Dicke model of 20 + 5 qubits with a direct dipole coupling

Qubits with Pauli matrices X, Y, Z form groups of N = 20 and 5, and Σₛ sums over group s. They couple to an untruncated mode through q = a + a† and yₛ = ΣₛXᵢ/√Nₛ. In units of a's quantum,
H = a†a + 0.125Σ₁Zᵢ + 0.75Σ₂Zᵢ + 0.2qy₁ + 0.25qy₂ − 0.1y₁y₂.
Enclose the ground energy E over all spin sectors, and ⟨q²⟩.

Bounds are rounded outwards (lower ones down, upper ones up), and product states' energies are rounded up. Gaps come from the printed numbers.

With |A|² = A†A, a†a = |a − a†|²/4 + q²/4 − 1/2, so the commuting coordinates x = (q, y₁, y₂) have the potential xᵀKx/4, with K = [1, 0.4, 0.5; 0.4, 0, −0.2; 0.5, −0.2, 0]. The qubits' splittings are Δ = 0.25, 1.5. If each group were an oscillator (Holstein–Primakoff), the squared frequencies would be the eigenvalues of diag(1, 0.25, 1.5)(K + diag(0, 0.25, 1.5)), so z³ − 3.3125z² + 2.023125z + 0.0178125 = 0 and z ≈ −0.00868, 0.821, 2.50. A negative root means that ⟨X⟩ = 0 is unstable at large N, so there is no estimate. A product state with ⟨X⟩ = 0.462, 0.281, and each mode in its best Gaussian state, gives E ≤ −6.271. Ritz's method on 2976 permutation-symmetric states about ⟨X⟩ = 0 gives E ≤ −6.375, a gain of C ≈ 0.104.

From below, subtract |A|²/4 for one operator A on each mode and each qubit, as if the ground state were a Gaussian in x.
For a: A = (a − a†) + 0.948q + 0.435y₁ + 0.218y₂. Its commutator leaves (0.948 − 1)/2 = −0.026.
For a qubit of group 1: A = −icY + 0.538(X − y₁/√20) + (0.191q + 0.222y₁ − 0.085y₂)/√20. Its own X has the weight 0.538 + (0.222 − 0.538)/20 = 0.5222, so c = 0.25/0.5222 ≈ 0.47874 makes the commutator supply 0.125Z. In the sum over the group, Σ(X − y/√N)² = N − y² and its cross terms cancel, so the group costs 20(c² + 0.538²)/4 ≤ 2.594.
For a qubit of group 2: A = −icY + 1.257(X − y₂/√5) + (0.25q − 0.223y₁ + 1.234y₂)/√5. Its own X has the weight 1.257 + (1.234 − 1.257)/5 = 1.2524, so c = 1.5/1.2524 ≈ 1.1977, and the cost is 5(c² + 1.257²)/4 ≤ 3.769.
Let W's rows be the linear forms in x that end each A. What is left of K is
K + diag(0, 0.538², 1.257²) − WᵀW = [0.002315, 0.000968, 0.001071; 0.000968, 0.001206, −0.000778; 0.001071, −0.000778, 0.002544].
That is positive semidefinite, with the nonzero pivots 0.0023, 8.0e-4, 1.7e-4, so E ≥ −0.026 − 2.594 − 3.769 = −6.389.

With more digits, and with parts of W left out:
restriction | lower bound | gap/C | time
no x in the mode's A (adiabatic) | −6.776 | 3.9 | 10 ms
W diagonal | −7.231 | 8.2 | 10 ms
no q in the qubits' A | −6.432 | 0.55 | 9 ms
no y in the mode's A | −6.665 | 2.8 | 9 ms
no restriction | −6.386 | 0.11 | 9 ms

Re-optimized squares give H + 0.05q² ≥ −6.298 and H − 0.01q² ≥ −6.412. Subtracting E ≤ −6.375 and dividing shows 1.54 ≤ ⟨q²⟩ ≤ 3.7 in the ground state, where a's vacuum has 1.

With one thing changed, and C taken afresh in each row:
change | product state's ⟨X⟩ | its energy | oscillator estimate | E | gap/C
mode–qubit couplings × 0.25 | 0, 0 | −6.250000 | −6.260407 | [−6.260373, −6.260357] | 0.0015
× 0.5 | 0, 0 | −6.250000 | −6.275141 | [−6.274963, −6.274900] | 0.0025
× 0.75 | 0, 0 | −6.25000 | −6.30606 | [−6.30486, −6.30444] | 0.0077
× 1.5 | 0.915, 0.729 | −7.624 | unstable | [−7.710, −7.658] | 1.5
× 2 | 0.974, 0.884 | −10.637 | unstable | [−10.703, −10.655] | 2.7
each N × 4 | 0.462, 0.281 | −25.084 | unstable | [−25.206, −25.174] | 0.36
each N × 20 | 0.462, 0.281 | −125.423 | unstable | [−125.546, −125.504] | 0.52